The ground-state spin of Fe₈Ni as a ring of 9

Sites 1…8 are Fe³⁺ (s = 5/2); site 9 is Ni²⁺ (s = 1). H = Σ J Sᵢ·Sⱼ over 9 bonds (model values, cm⁻¹):
J = 20 on 1–2, 2–3, 3–4, 4–5, 5–6, 6–7, 7–8
J = 16 on 1–9, 8–9
Without diagonalizing, which total spin from 0 to 21 has the least energy E(S)? M is the total Sᶻ.

Bounds are rounded outwards (lower ones down, upper ones up). Differences and the percentage come from the printed bounds.

Lieb–Mattis fails on the loop 1–2–3–4–5–6–7–8–9–1, with its 9 antiferromagnetic bonds. A best collinear state turns 2, 4, 6, 8 down and frustrates 1–9, for an energy −955 + 2×40 = −875 and |M| = 1.

S(A) sums the spins on the sites A, and a ⊗ b → c gives the sizes of two spins and of their sum. In a coupled state Sᵢ acts as gᵢS(A) (projection theorem), with g = 1 at first. Joining A to B adds the energy K times the product S(A)·S(B), where K = Σ J gᵢgⱼ over the bonds between them:
  Align S(1,3) to 5: g = 1/2.
  S(1,3) with S₂, 5 ⊗ 5/2 → 5/2: product (8.75 − 30 − 8.75)/2 = −15, K = 2×20×(1/2) = 20, energy −300; g scales by (30 − 15)/8.75 = 12/7 and −5/7.
  S₈ with S₉, 5/2 ⊗ 1 → 3/2: product (3.75 − 8.75 − 2)/2 = −3.5, K = 16, energy −56; g scales by (8.75 − 3.5)/3.75 = 7/5 and −2/5.
  S₇ with S(8,9), 5/2 ⊗ 3/2 → 1: product (2 − 8.75 − 3.75)/2 = −5.25, K = 20×(7/5) = 28, energy −147; g scales by (8.75 − 5.25)/2 = 7/4 and −3/4.
  S(1,2,3) with S₅, 5/2 ⊗ 5/2 → 5: product (30 − 8.75 − 8.75)/2 = 6.25, K = 0, energy 0; g scales by 1/2 and 1/2.
  S(1,2,3,5) with S₄, 5 ⊗ 5/2 → 5/2: product (8.75 − 30 − 8.75)/2 = −15, K = 20×(3/7) + 20×(1/2) = 130/7, energy −1950/7; g scales by (30 − 15)/8.75 = 12/7 and −5/7.
  S(1…5) with S(7,8,9), 5/2 ⊗ 1 → 7/2: product (15.75 − 8.75 − 2)/2 = 2.5, K = 16×(3/10)×(36/49) = 864/245, energy 432/49; g scales by (8.75 + 2.5)/15.75 = 5/7 and 2/7.
  S(1…5,7,8,9) with S₆, 7/2 ⊗ 5/2 → 1: product (2 − 15.75 − 8.75)/2 = −11.25, K = 20×(30/49) + 20×(1/2) = 1090/49, energy −24525/98.
So min E ≤ −300 − 56 − 147 − 1950/7 + 432/49 − 24525/98 < −1023.0, with S = 1. A matrix-product state certifies E(1) ≤ −1077.5. Any sector with a lower bound above that is out.

Split H − 80M into solvable pieces, whose minima add up to a lower bound. M′ is a piece's own M:
  20 S₁·S₂ − 40M′ is least at 5/2 ⊗ 5/2 → 1: 20×(−7.75) − 40×1 = −195; likewise S₇·S₈
  16 S₁·S₉ − 40M′ is least at 5/2 ⊗ 1 → 3/2: 16×(−3.5) − 40×(3/2) = −116; likewise S₈·S₉
  20 S₂·S₃ − 40M′ is least at 5/2 ⊗ 5/2 → 1: 20×(−7.75) − 40×1 = −195; likewise S₆·S₇
  20 S₃·S₄ − 40M′ is least at 5/2 ⊗ 5/2 → 1: 20×(−7.75) − 40×1 = −195; likewise S₅·S₆
  20 S₄·S₅ − 40M′ is least at 5/2 ⊗ 5/2 → 1: 20×(−7.75) − 40×1 = −195
The pieces' fields total 2×40 = 80 on every site. The sum is −2×195 − 2×116 − 2×195 − 2×195 − 195 = −1597, so at M = S, E(S) ≥ −1597 + 80S. That reaches −1077.5 at S ≈ 6.49, and excludes S ≥ 7.

A moment bound minimizes ⟨H⟩ requiring only ⟨O†O⟩ ≥ 0 for spin polynomials O of a given degree (at degree 3, scalars and vectors on connected sites), and that S² acts as S(S+1) in the moments used. Optimality adds two facts about a sector's lowest state: ⟨[H, Sᵢ·Sⱼ×Sₖ]⟩ = 0, and ⟨[O, [H, O]]⟩ ≥ 0 for O = Σ c Sᵢ·Sⱼ. Certified bounds on E(S) (costs are for S = 1), with a dash where one wasn't run:
S | multiplets | degree 1 (20 moments, <0.1 s) ≥ | degree 2 (366, 0.5 s) ≥ | + optimality (366, 0.8 s) ≥ | + degree 3 (798, 2 s) ≥ | trial ≤
0 | 7700 | −1283.6 | −1082.0 | −1080.9 | −1077.4 | −1076.2
1 | 22,266 | −1289.1 | −1084.1 | −1083.0 | −1079.4 | −1077.5
2 | 34,475 | −1278.6 | −1075.2 | −1073.9 | −1069.8 | −1067.1
3 | 43,204 | −1255.3 | −1054.2 | – | – | –
4 | 47,880 | −1222.5 | −1022.2 | – | – | –
5 | 48,525 | −1181.4 | −980.1 | – | – | –
6 | 45,696 | −1132.0 | −928.3 | – | – | –
The spins not listed are already excluded.

Degree 1 removes none; degree 2 removes S = 2 to 6; optimality removes none; degree 3 removes S = 0. E(1) is enclosed to 1.9 cm⁻¹ (0.18% of 1077.5). So the ground state has S = 1, as the collinear state suggests. The lowest level of another spin lies between −1077.4 + 1077.5 = 0.1 and −1076.2 + 1079.4 = 3.2 cm⁻¹ higher.

Uncertified mean ⟨Sᶻᵢ⟩ at M = S = 1 in the last relaxation (trial state in brackets): 1.07 (1.10) on {1,8}, −0.68 (−0.70) on {2,7}, 0.48 (0.49) on {3,6}, −0.13 (−0.14) on {4,5}, −0.47 (−0.48) on {9}. Over all sites they add up to M, apart from rounding.